Ground-state phase diagram of the 4-state Potts model on the hcp lattice

The infinite hcp lattice consists of the integer points (x, y, z) with x − y ≡ 0 mod 3 for even z and x − y ≡ 1 mod 3 for odd z, with metric R² = x² + xy + y² + 2z². Each site has one of 4 colours s, and H = Σ J δ(sᵢ, sⱼ), counting each pair once, with couplings labelled by symmetry class.

class | R² | example | pairs per site
1 | 3 | (0,0,0) to (1,1,0), Δz = 0 | 3
1′ | 3 | (0,0,0) to (1,0,1), Δz = ±1 | 3
4′ | 9 | (0,0,0) to (3,0,0), Δz = 0 | 3

Bound the ground-state energy per site, E₀, for all real J₁, J₁′ and J₄′.

With spatial averages P = ⟨δ(sᵢ, sⱼ)⟩, the energy per site is E = 3J₁P₁ + 3J₁′P₁′ + 3J₄′P₄′. An inequality that holds in every state of a small cluster can be averaged over all the cluster's symmetry images. That makes it a linear constraint on these moments in any configuration, periodic or not. Below, a, b, c, … are the values on a cluster's sites, in order, and brackets give the classes of their pairs.

On the triangle a (0,0,0), b (3,0,0), c (1,1,0) [ac, bc in class 1; ab in 4′], weights 1, 1, −1 give ⟨Σ N²⟩ = 3 − 4P₁ + 2P₄′ ≥ 1, or L₁ = 1 − 2P₁ + P₄′ ≥ 0. Here N is the total weight of the sites of one colour, and 4 integers with a given sum have the least Σ N² when as equal as possible.
On the equilateral triangle a (0,0,0), b (1,1,0), c (1,0,1) [ab in 1; ac, bc in 1′], weights 1, 1, −1 give ⟨Σ N²⟩ = 3 + 2P₁ − 4P₁′ ≥ 1, or L₂ = 1 + P₁ − 2P₁′ ≥ 0.
On the centred triangle a (0,0,0), b (3,0,0), c (1,1,0), d (0,3,0) [ac, bc, cd in 1; ab, ad, bd in 4′], weights 1, 1, −1, 1 give ⟨Σ N²⟩ = 4 − 6P₁ + 6P₄′ ≥ 1+1, or L₃ = 1 − 3P₁ + 3P₄′ ≥ 0.
On the regular tetrahedron a (2,−1,0), b (0,0,0), c (1,1,0), d (1,0,1) [ab, ac, bc in 1; ad, bd, cd in 1′], weights 1, 1, 1, −1 give ⟨Σ N²⟩ = 4 + 6P₁ − 6P₁′ ≥ 1+1, or L₄ = 1 + 3P₁ − 3P₁′ ≥ 0.
On (0,0,0), (3,0,0), (1,0,1) [ac in 1′; bc in a further class 2, with R² = 6; ab in 4′], weights 1, −1, 1 give ⟨Σ N²⟩ = 3 + 2P₁′ − 2P₄′ − 2P₂ ≥ 1, or 1 + P₁′ − P₄′ − P₂ ≥ 0. On the regular octahedron a (0,0,0), b (1,1,0), c (−1,2,0), d (1,0,1), e (−1,1,1), f (0,2,1) [ab, ac, bc, de, df, ef in 1; ad, ae, bd, bf, ce, cf in 1′; af, be, cd in 2], unit weights give ⟨Σ N²⟩ = 6 + 12P₁ + 12P₁′ + 6P₂ ≥ 4+4+1+1, or −2 + 6P₁ + 6P₁′ + 3P₂ ≥ 0. Adding these two with weights 3 and 1 cancels P₂ and leaves L₅ = 1 + 6P₁ + 9P₁′ − 3P₄′ ≥ 0.
On (0,0,0), (3,0,0), (1,0,1) [ac in 1′; bc in 2; ab in 4′], weights −1, 1, 1 give ⟨Σ N²⟩ = 3 − 2P₁′ − 2P₄′ + 2P₂ ≥ 1, or 1 − P₁′ − P₄′ + P₂ ≥ 0. On a (0,0,0), b (1,1,0), c (1,0,1), d (2,1,1), e (0,2,1) [ab, cd, ce, de in 1; ac, bc, bd, be in 1′; ae in 2; ad in a further class 4, with R² = 9], weights −1, −1, 1, 1, 1 give ⟨Σ N²⟩ = 5 + 8P₁ − 8P₁′ − 2P₂ − 2P₄ ≥ 1, or 2 + 4P₁ − 4P₁′ − P₂ − P₄ ≥ 0. On a (0,0,0), b (1,1,0), c (−1,2,0), d (0,3,0), e (1,0,1), f (−1,1,1), g (0,2,1) [ab, ac, bc, bd, cd, ef, eg, fg in 1; ae, af, be, bg, cf, cg, dg in 1′; ag, bf, ce in 2; de, df in 4; ad in 4′], weights −2, −1, −1, 1, 2, 1, 1 give ⟨Σ N²⟩ = 13 + 16P₁ − 20P₁′ − 4P₄′ − 10P₂ + 6P₄ ≥ 1, or 6 + 8P₁ − 10P₁′ − 2P₄′ − 5P₂ + 3P₄ ≥ 0. Adding these three with weights 8, 3 and 1 cancels P₂ and P₄ and leaves 20 + 20P₁ − 30P₁′ − 10P₄′ ≥ 0, or L₆ = 2 + 2P₁ − 3P₁′ − P₄′ ≥ 0.

These, with the obvious P₁ ≥ 0, P₁′ ≥ 0, P₄′ ≥ 0 and 1 − P₄′ ≥ 0, enclose a polytope with 13 vertices. As E is linear, its least value at a vertex bounds E₀ from below.

vertex | k with Lₖ = 0 | P₁ | P₁′ | P₄′ | E
I | 1, 2, 6 | 1 | 1 | 1 | 3J₁ + 3J₁′ + 3J₄′
II | 1 | 1 | 0 | 1 | 3J₁ + 3J₄′
III | 2, 3, 4 | 1/3 | 2/3 | 0 | J₁ + 2J₁′
IV | 5 | 1/3 | 0 | 1 | J₁ + 3J₄′
V | 3 | 1/3 | 0 | 0 | J₁
VI | 4, 6 | 0 | 1/3 | 1 | J₁′ + 3J₄′
VII | 5 | 0 | 2/9 | 1 | (2J₁′ + 9J₄′)/3
VIII | 1, 2, 3 | 2/3 | 5/6 | 1/3 | (4J₁ + 5J₁′ + 2J₄′)/2
IX | 1, 3 | 2/3 | 0 | 1/3 | 2J₁ + J₄′
X | 2, 4, 6 | 1/3 | 2/3 | 2/3 | J₁ + 2J₁′ + 2J₄′
XI | 4 | 0 | 1/3 | 0 | J₁′
XII | 5 | 0 | 0 | 1/3 | J₄′
XIII | – | 0 | 0 | 0 | 0

Periodic structures realize these:
I: colour 1 everywhere.
II: colour 1 where z ≡ 0 mod 2; otherwise colour 2 (2-site cell).
III: colour 1 where x − y ≡ 0, 1 mod 9; colour 2 for 6, 7; otherwise colour 3 (6-site cell).
IV: colour 1 where 2x + 3z ≡ 1 mod 6; colour 2 for 4; colour 3 for 0, 2; otherwise colour 4 (6-site cell).
V: colour 1 where x − y ≡ 0 mod 9; colour 2 for 4; colour 3 for 1, 6; otherwise colour 4 (6-site cell).
VI: colour 1 where 2x + 3z ≡ 0, 1 mod 6; colour 2 for 2, 5; otherwise colour 3 (6-site cell).
VII: colour 1 where 2x + 3z ≡ 1 mod 6; colour 2 for 0; colour 3 for 3, 4; otherwise colour 4 (6-site cell).
VIII: colour 1 where x − y ≡ 0, 1, 3, 4 mod 12; otherwise colour 2 (8-site cell).
IX: colour 1 where x − y + 3z ≡ 0, 3 mod 12; colour 2 for 6, 9; colour 3 for 1, 4; otherwise colour 4 (8-site cell).
X: colour 1 where y ≡ 0, 1 mod 4; otherwise colour 2 (8-site cell).
XI: colour 1 at (0,0,0), (1,0,1); colour 2 at (0,3,0), (0,2,1); colour 3 at (3,0,0), (1,3,1); otherwise colour 4, with periods (0,0,2), (2,2,0), (−2,4,0) (8-site cell).
XII: colour 1 where y + 2z ≡ 0 mod 4; colour 2 for 3; colour 3 for 1; otherwise colour 4 (8-site cell).
XIII: colour 1 at (0,0,0), (0,2,1); colour 2 at (3,0,0), (1,0,1); colour 3 at (0,3,0), (2,1,1); otherwise colour 4, with periods (0,0,2), (2,2,0), (−2,4,0) (8-site cell).

As all 13 are realized, the bound is always exact. A realized vertex is a ground state wherever no adjacent vertex (in brackets) is lower, for example:
VII: 3J₁ ≥ 2J₁′ (IV), J₁′ ≥ 0 (VI), J₁′ + 3J₄′ ≤ 0 (XII).
VIII: 2J₁ + J₁′ + 4J₄′ ≥ 0 (I), 2J₁ + J₁′ + 2J₄′ ≤ 0 (III), J₁′ ≤ 0 (IX).
IX: J₁ + 2J₄′ ≥ 0 (II), J₁ + J₄′ ≤ 0 (V), J₁′ ≥ 0 (VIII).
X: 2J₁ + J₁′ + J₄′ ≥ 0 (I), J₄′ ≤ 0 (III), J₄′ ≥ J₁ + J₁′ (VI).
XI: J₁ + J₁′ ≥ 0 (III), J₄′ ≥ 0 (VI), J₁′ ≤ 0 (XIII).
XII: J₁ + 2J₄′ ≥ 0 (IV), J₁′ + 3J₄′ ≥ 0 (VII), J₄′ ≤ 0 (XIII).
XIII: J₁ ≥ 0 (V), J₁′ ≥ 0 (XI), J₄′ ≥ 0 (XII).

The last table starts from the box in which each moment has its own range, and admits the Lₖ by cluster size. It counts the region's vertices and those that a structure realizes. The searches whose results were kept took 0.1 s, with candidate clusters and inequalities already listed.

inequalities | vertices | realized | relative volume
none | 8 | 3 | 2.18
up to 3 sites | 8 | 3 | 1.14
up to 4 sites | 11 | 9 | 1.03
up to 6 sites | 13 | 12 | 1.01
up to 7 sites | 13 | 13 | 1.00